Josephson array at offset charge 1/2 on the dimerized chain: moment bootstrap

On the infinite dimerized chain (odd and even bonds alternate), each site has a phase θ and an integer charge n = −i∂/∂θ. A site has 1 odd bond and 1 even bond. With ν = n − 1/2 and θ_ij = θ_i − θ_j,
H = ½ Σ ν_i² − Σ_odd cos θ_ij − ½ Σ_even cos θ_ij.
Bound the ground-state energy per site, e.

Bounds and proved ranges are rounded outwards (lower ends down, upper ends up). Gaps come from the rounded bounds.

A first lower bound is an uncertainty relation. Let C + iS = exp i(θ − θ_odd) + ½ exp i(θ − θ_even) around a site, so that C² + S² ≤ 9/4. For A = ν − i(1/2)S, A†A ≥ 0 reads ν² ≥ ½C − ¼S². A site's energy is at least ½ν² − ½C ≥ (1/8)C² − ¼C − 9/32, so e ≥ −13/32. Using instead ν² ≥ 1/4 and C ≤ 3/2 gives −5/8.

Trial states give the upper bounds −0.1970 from a mean-field product with ⟨n⟩ = 0.50 and |⟨exp iθ⟩| = 0.74; −0.2413 from a product of clusters of 4 sites; −0.2410, −0.2518, −0.2527 and −0.2528 from matrix-product states of bond dimension 2, 4, 8 and 12.

The bootstrap works with the moments of a large periodic lattice's ground state, which stays a ground state when averaged over the space group, complex conjugation, the global phase and (θ, ν) → (−θ, −ν). Let 1 be a neighbour of site 0 across an odd bond and 2 be a neighbour across an even bond, and average over the choices. Products are Weyl-ordered. Then
e = ½⟨ν²⟩ − ½⟨cos(θ₀ − θ₁)⟩ − ¼⟨cos(θ₀ − θ₂)⟩.
Minimizing this under constraints that the ground state obeys gives a lower bound. For any operators O, the matrix ⟨O†O′⟩ is positive (positivity), and ⟨[H, O]⟩ = 0 (stationarity). As no O can lower the energy, the matrix G(O, O′) = ½⟨O†[H, O′] + O′†[H, O]⟩ is positive too (stability). For example,
⟨[H, ν₀ exp i(θ₀ − θ₁)]⟩ = −1/2 − ¼⟨cos(θ₁ − θ₂)⟩ − ⟨ν₀ν₁ cos(θ₀ − θ₁)⟩ + ⟨ν₀² cos(θ₀ − θ₁)⟩ + ½⟨cos(2θ₀ − 2θ₁)⟩ + ¼⟨cos(2θ₀ − θ₁ − θ₂)⟩ = 0
⟨[H, ν₀ exp i(θ₀ − θ₂)]⟩ = −1/4 − ½⟨cos(θ₁ − θ₂)⟩ − ⟨ν₀ν₂ cos(θ₀ − θ₂)⟩ + ⟨ν₀² cos(θ₀ − θ₂)⟩ + ¼⟨cos(2θ₀ − 2θ₂)⟩ + ½⟨cos(2θ₀ − θ₁ − θ₂)⟩ = 0
G(ν, ν) = ½⟨cos(θ₀ − θ₁)⟩ + ¼⟨cos(θ₀ − θ₂)⟩
G(exp(iθ), exp(iθ)) = 1/2
G(ν exp(iθ), ν exp(iθ)) = 1/8 + (3/2)⟨ν²⟩ + ½⟨cos(θ₀ − θ₁)⟩ + ¼⟨cos(θ₀ − θ₂)⟩
G(exp(iθ), ν exp(iθ)) = 1/4 + ⟨ν²⟩

The first rung is positivity for the operators 1, ν₀, and ν_j and exp ±iθ_0j for the 2 neighbours j of site 0. Later rungs add stationarity and stability, which grow with the moments in use, and these groups of operators (not counting any that the first rung has):
phases (15 operators): exp iθ within seven steps
far (24 operators): ν and exp iθ_ij on bonds with an end within four steps
two-step (6 operators): exp iθ_ik for two-step paths ijk that contain site 0
doubles (18 operators): exp 2iθ_ij on bonds with an end within two steps, and exp ±i(θ_ji + θ_jk) for paths ijk that contain site 0
kicks (38 operators): exp iθ_i times 1, ν_i, ν_j or exp iθ_ij on the same bonds
currents (24 operators): ν_i exp ±iθ_ij there
integers: ⟨O†N(N − 1)O′⟩ is positive for phase factors O, as N = n₀ or n₀ + n_j is a whole number
Each dual certificate is checked in interval arithmetic. Its residual is controlled by a priori bounds from ⟨ν²⟩ ≤ 1.8, which holds because e is at most the energy of n = 0.

Each row keeps the earlier constraints. Where there was a choice, the first column shows the gap that each candidate would leave, and the best was taken. Gaps to −0.2528 are relative to the best trial state's gain over the state n = 0, which is 1/8 + 0.2528 = 0.3778.
gap if added | added | moments | largest matrix | e ≥ | gap | seconds (other candidates excluded)
– | first rung | 10 | 8 | −0.3668 | 30% | 0.02
phases 30%, far 25%, two-step 26%, doubles 17%, kicks 13%, currents 15%, integers 30%, stationarity 30%, stability 30% | kicks | 113 | 38 | −0.3011 | 13% | 0.04
phases 12%, far 12%, two-step 13%, doubles 13%, currents 13%, integers 13%, stationarity 13%, stability 12% | far | 149 | 38 | −0.2974 | 12% | 0.05
phases 12%, two-step 12%, doubles 12%, currents 12%, integers 12%, stationarity 11%, stability 11% | stability | 453 | 38 | −0.2933 | 11% | 0.2
phases 11%, two-step 11%, doubles 10%, currents 7.9%, integers 9.3%, stationarity 10% | currents | 577 | 56 | −0.2827 | 7.9% | 0.5
phases 7.9%, two-step 7.8%, doubles 6.7%, integers 7.6%, stationarity 7.6% | doubles | 927 | 74 | −0.2783 | 6.7% | 2
phases 6.7%, two-step 6.6%, integers 6.2%, stationarity 6.6% | integers | 1015 | 74 | −0.2764 | 6.2% | 3
phases 6.2%, two-step 6.0%, stationarity 6.1% | two-step | 1176 | 80 | −0.2753 | 6.0% | 3
phases 6.0%, stationarity 5.7% | stationarity | 1176 | 80 | −0.2744 | 5.7% | 3
– | phases | 1270 | 80 | −0.2744 | 5.7% | 3
The last rung has 126 stationarity equations. Its gap is 7.5% without currents, 7.3% without far, 6.9% without doubles, 6.5% without stability, 6.4% without integers, 6.1% without two-step, 6.0% without stationarity and still 5.7% without kicks or without phases.

Some optimal moments of the first and last rungs follow. They are uncertified, and quantities at an optimum use their unrounded values. Extremizing a moment on the last rung, with the energy held below the best trial state's, proves a range for it. A dash marks a first-rung moment that isn't in e.
moment | first rung | last rung | proved range
⟨ν²⟩ | 0.28 | 0.41 | 0.36 to 0.51
⟨cos(θ₀ − θ₁)⟩ | 0.67 | 0.67 | 0.58 to 0.70
⟨cos(θ₀ − θ₂)⟩ | 0.67 | 0.58 | 0.40 to 0.65
⟨ν₀ν₁⟩ | – | −0.20 | −0.29 to −0.11
⟨cos(2θ₀ − 2θ₁)⟩ | – | 0.204 | 0.174 to 0.241
At the last optimum, G(exp(iθ), ν exp(iθ))² ≤ G(exp(iθ), exp(iθ)) G(ν exp(iθ), ν exp(iθ)) reads 0.656² ≤ 0.500 × 1.21. In all, −0.2744 ≤ e ≤ −0.2528. Fitted to the last rung's moments, the operator A ≈ ν₀ − 0.79i Σ_odd sin θ_0j − 0.51i Σ_even sin θ_0j + 0.13i Σ_odd sin 2θ_0j + 0.09i Σ_even sin 2θ_0j has ⟨A†A⟩ = 0.031 before rounding, against 0.41 for its first term alone, so its square is a nearly tight constraint.

With kicks, far, stability, currents and doubles added, at other Josephson couplings:
factor | e ≥ | trial state's e | ⟨ν²⟩
1/4 | −0.021 | 0.051 | 0.01 to 0.30
1/2 | −0.081 | −0.040 | 0.04 to 0.37
2 | −0.795 | −0.780 | 0.52 to 0.73
4 | −1.974 | −1.942 | 0.83 to 1.07